The Hartree–Fock weight in HGeP, from energy moments

HGeP is linear, in the order H–Ge–P along z. It has Ge–H = 1.53 Å and Ge–P = 2.01 Å. Ĥ is the Coulomb Hamiltonian of 10 electrons (38 more are frozen) in 9 orbitals: 10σ² 11σ² 12σ² 5π⁴ of Hartree–Fock (RHF) in cc-pVDZ, and the 4 virtual combinations closest to the STO-3G space. Its rounded integrals define a finite-basis problem, not the continuum one. Energies are in mEh, with totals counted from E(RHF) = −2416.588 Eh. The Fock levels are 10σ −809 (54% on P), 11σ −637 (45% on Ge), 12σ −424 (61% on P), 5π −316 (58% on P), 6π 139 (58% on Ge), 13σ 171 (36% on P) and 14σ 640 (52% on Ge). Percentages are uncertified weights of orbitals on atoms and, below, of vectors in excitations i → a of the RHF determinant (only the largest are listed).

ψ is the lowest of 1436 ¹A₁ states (in C₂v), with energy E₀. Bound w = |⟨Φ|ψ⟩|², for the RHF determinant Φ, from its Lanczos coefficients a_k (diagonal) and b_k, which encode its energy moments, and a sharp floor under the second level. Bounds are rounded outwards. Widths are taken from the printed bounds; other table entries, intermediate steps and diagnostics use unrounded values.

As exceptions, (V/D)², the share of the variance and the share of the slack come from the printed numbers.

The second ¹A₁ level (93% 5π → 6π), rounded down, is β = 121. A verified Cholesky factorization of Ĥ − β plus a rank-one term proves that only ψ lies below it (this step needs the whole matrix, and is not timed below). So w is Φ's whole weight below 121. These are the heaviest excitations in ψ, each with the norm V and mean energy D of its part of ĤΦ, and the first-order weight (V/D)² (all uncertified):
excitation | coupling V | energy D | (V/D)² | weight in ψ
5π² → 6π² | 178 | 716 | 0.062 | 0.051
12σ 5π → 6π 13σ | 130 | 860 | 0.023 | 0.014
12σ² → 13σ² | 65 | 807 | 0.0065 | 0.0052
10σ 5π → 6π 13σ | 73 | 1129 | 0.0042 | 0.0050
11σ² → 13σ² | 69 | 1110 | 0.0039 | 0.0035

Their V² make up 62% of the variance, b₁² = 319.06². With a₁ = 0, Cantelli's inequality gives w ≥ 121²/(121² + 319.06²) ≈ 0.125. Next, a₂ = 1183.58, so the Ritz values are 591.79 ∓ √(591.79² + 319.06²) = −80.53 and 1264.11. As E₀ is below the first, averaging (Ĥ − 1264.11)² in Φ gives w ≤ (319.06² + 1264.11²)/1344.64² ≈ 0.941 (Gauss). For the other side, the pivots of the Lanczos matrix minus β start from d₁ = −121, with d₂ = 1183.58 − 121 + 319.06²/121 = 1903.9. Closing the chain with a* = β + b₂²/d₂ = 121 + 616.30²/1903.9 = 320.5 makes β an eigenvalue, with the levels −173.3, 121 and 1556.3 (Gauss–Radau) and the lowest eigenvector (1, −0.5430, 0.6778). No spectrum with these moments has less weight below β (Chebyshev–Markov–Stieltjes), so w ≥ 1/(1 + 0.5430² + 0.6778²) ≈ 0.570.

Repeating this for 10 steps (9 ms to find a_k and b_k), the lowest levels also enclose E₀ (Lehmann, Ritz). The last column uses the uncertified w = 0.8924:
k | a_k | b_k | d_k | a* | E₀ ≥ | E₀ ≤ | w ≥ | w ≤ | width/(1 − w)
1 | 0 | 319 | −121 | −720 | −841.4 | 0 | 0.125 | 1 | 8.1
2 | 1184 | 616 | 1904 | 320 | −173.3 | −80.5 | 0.570 | 0.941 | 3.4
3 | 1889 | 914 | 1569 | 654 | −115.1 | −93.7 | 0.786 | 0.914 | 1.2
4 | 2377 | 1222 | 1723 | 988 | −103.8 | −96.9 | 0.853 | 0.904 | 0.47
5 | 2963 | 1692 | 1975 | 1570 | −100.9 | −97.9 | 0.874 | 0.899 | 0.23
6 | 3919 | 1984 | 2349 | 1797 | −99.8 | −98.4 | 0.883 | 0.897 | 0.13
7 | 3508 | 1487 | 1710 | 1414 | −99.31 | −98.71 | 0.8880 | 0.8945 | 0.060
8 | 3091 | 1439 | 1677 | 1356 | −99.11 | −98.85 | 0.8901 | 0.8933 | 0.030
9 | 3252 | 1419 | 1897 | 1183 | −99.02 | −98.90 | 0.8913 | 0.8928 | 0.014
10 | 2761 | 1165 | 1578 | 982 | −98.968 | −98.931 | 0.89196 | 0.89253 | 0.0053

At k = 3, 83% of the slack is in the lower bound, whose spectrum puts 0.15 at 121. The true second level has no weight, and the heaviest excited levels have 0.013 at 257 (83% 5π² → 6π²), 0.010 at 626 (39% 12σ 5π² → 6π² 13σ) and 0.0089 at 825 (22% 11σ 5π² → 6π² 13σ), uncertified. Lowering β to 11 or −55 would leave w ≥ 0.567 or 0.156. Knowing E₀ = −98.94 would give Eckart's w ≥ 121/219.94 ≈ 0.550, and Gordon's w ≤ 1/(1 + (98.94/319.06)²) ≈ 0.913, and then [0.838, 0.899] at k = 2, [0.879, 0.896] at k = 3 and [0.8879, 0.8937] at k = 4.

Varying Ge–P, with new orbitals each time:
Ge–P | b₁ | a₂ | b₂ | β | w ≥ (Cantelli) | w at k = 2 | w later | heaviest excitation
1.70 Å | 301 | 1298 | 624 | 210 | 0.327 | [0.746, 0.954] | [0.9214, 0.9258] at k = 6 | 3.3% 5π² → 6π²
2.01 Å | 319 | 1184 | 616 | 121 | 0.125 | [0.570, 0.941] | [0.8901, 0.8933] at k = 8 | 5.1% 5π² → 6π²
2.40 Å | 323 | 1047 | 614 | 33 | 0.010 | [0.289, 0.926] | [0.8238, 0.8268] at k = 11 | 7.3% 5π² → 6π²
2.70 Å | 296 | 954 | 599 | −13 | none | [0.110, 0.925] | [0.7407, 0.7456] at k = 13 | 7.7% 5π² → 6π²
3.20 Å | 258 | 897 | 552 | −51 | none | [0.004, 0.934] | [0.6813, 0.6864] at k = 18 | 8.9% 5π² → 6π²

So w falls at each step from 1.70 Å to 3.20 Å.